Three-photon Rabi model with a Kerr term: bounds on ⟨a†a⟩

A doublet (σz = ±1, σ₊ = σ₋† = |↑⟩⟨↓|) couples to an untruncated oscillator a. In units of a's quantum,
H = a†a + 2.5σz + 0.2a†²a² + 0.2(a³ + a†³)(σ₊ + σ₋).
Enclose ⟨a†a⟩ in the lowest of the states that H connects to |0,↓⟩ (no quanta).

Bounds are rounded outwards (lower ones down, upper ones up), and pivots are rounded down. Widths come from the printed numbers.

a³σ₊ annihilates |0,↓⟩, and a†³σ₊ and a†³σ₋ alternately generate |0,↓⟩, |3,↑⟩, |6,↓⟩, |9,↑⟩, |12,↓⟩, …. In this chain d(n) = ⟨n|H|n⟩ and β(n) = ⟨n−1|H|n⟩², counting sites from 0.
|6j,↓⟩: d(2j) = 6j − 2.5 + 0.2(6j)(6j−1) = 7.2j² + 4.8j − 2.5, β(2j) = 0.04(6j)(6j−1)(6j−2).
|6j+3,↑⟩: d(2j+1) = (6j+3) + 2.5 + 0.2(6j+3)(6j+2) = 7.2j² + 12j + 6.7, β(2j+1) = 0.04(6j+3)(6j+2)(6j+1).
Thus d = −2.5, 6.7, 9.5, 25.9, 35.9, 59.5, 76.7, 107.5, … and β = 0, 0.24, 4.8, 20.16, 52.8, 109.2, 195.84, 319.2, ….

The lowest state is a trial state for H + εa†a, whose lowest level therefore obeys E(ε) ≤ E(0) + ε⟨a†a⟩. So E(0) is needed from above, and E(±ε) from below. The state ψ = (200, −11, 2) has Σψ² = 40125 and Σdψ² = −100000 + 810.7 + 38 = −99151.3, and the links subtract 2(2200√0.24 + 22√4.8) ≥ 2251.9, so ⟨H⟩ ≤ (−99151.3 − 2251.9)/40125 ≤ −2.5271. Its own value of a†a, (363 + 24)/40125 ≈ 0.00964, is no bound.

For ε = 0.05, d(2j) = 7.2j² + 5.1j − 2.5 and d(2j+1) = 7.2j² + 12.3j + 6.85. For any weight q > 0, a link can lower the energy by at most qψ(n)² + (β/q)ψ(n−1)², by a completed square. So H ≥ diag R, with R(n) = d(n) − q(n) − β(n+1)/q(n+1) and q(0) = 0. The weights q(2j) = 0.2(6j)(6j−1) and q(2j+1) = 0.2(6j+3)(6j+2) give
R(2j) = 7.2j² + 5.1j − 2.5 − 0.2(6j)(6j−1) − 0.2(6j+1) = 5.1j − 2.7,
R(2j+1) = 7.2j² + 12.3j + 6.85 − 0.2(6j+3)(6j+2) − 0.2(6j+4) = 5.1j + 4.85.
Beyond site 3, R(n) ≥ R(4) = 7.5 ≥ x = −2.5269, so there the pivots of H − x, eliminated inwards by p(n) = d(n) − x − β(n+1)/p(n+1), are at least q(n). From q(4) = 26.4, rounding down:
p(3): 28.8769 − 52.8/26.4 → 26.8769
p(2): 12.3269 − 20.16/26.8769 → 11.5768
p(1): 9.3769 − 4.8/11.5768 → 8.9622
p(0): 0.0269 − 0.24/8.9622 → 0.0001
All are positive, so E(0.05) ≥ −2.5269.

For ε = −0.05, d(2j) = 7.2j² + 4.5j − 2.5 and d(2j+1) = 7.2j² + 11.7j + 6.55. The same q gives R(2j) = 4.5j − 2.7 and R(2j+1) = 4.5j + 4.55. Beyond site 3, R(n) ≥ R(4) = 6.3 ≥ x = −2.5279, and from q(4) = 26.4:
p(3): 27.9779 − 52.8/26.4 → 25.9779
p(2): 11.7279 − 20.16/25.9779 → 10.9518
p(1): 9.0779 − 4.8/10.9518 → 8.6396
p(0): 0.0279 − 0.24/8.6396 → 0.0001
So E(−0.05) ≥ −2.5279.

Hence ⟨a†a⟩ ≥ (−2.5269 + 2.5271)/0.05 = 0.004 and ⟨a†a⟩ ≤ (−2.5271 + 2.5279)/0.05 = 0.016. With more digits in the energies, and ⟨a†a⟩ ≈ 0.00999 as the scale:
last site kept | ε | lower | upper | width/⟨a†a⟩
1 | ±0.1 | −0.015 | 0.036 | 5.1
1 | ±0.01 | −0.24 | 0.26 | 50
1 | ±0.001 | −2.46 | 2.48 | 494
3 | ±0.1 | 0.00954 | 0.01049 | 0.095
3 | ±0.01 | 0.0093 | 0.0107 | 0.14
3 | ±0.001 | 0.003 | 0.017 | 1.4
6 | ±0.1 | 0.00960 | 0.01042 | 0.082
6 | ±0.01 | 0.009953 | 0.010035 | 0.0082
6 | ±0.001 | 0.0099889 | 0.0099982 | 9.3e-4

The curvature −E″(0) ≈ 0.0081 adds about 0.0081|ε| to the width at small ε, while errors in the energies are divided by |ε|. From the row with last site 6 and ε = ±0.001, 0.0099889 ≤ ⟨a†a⟩ ≤ 0.0099982.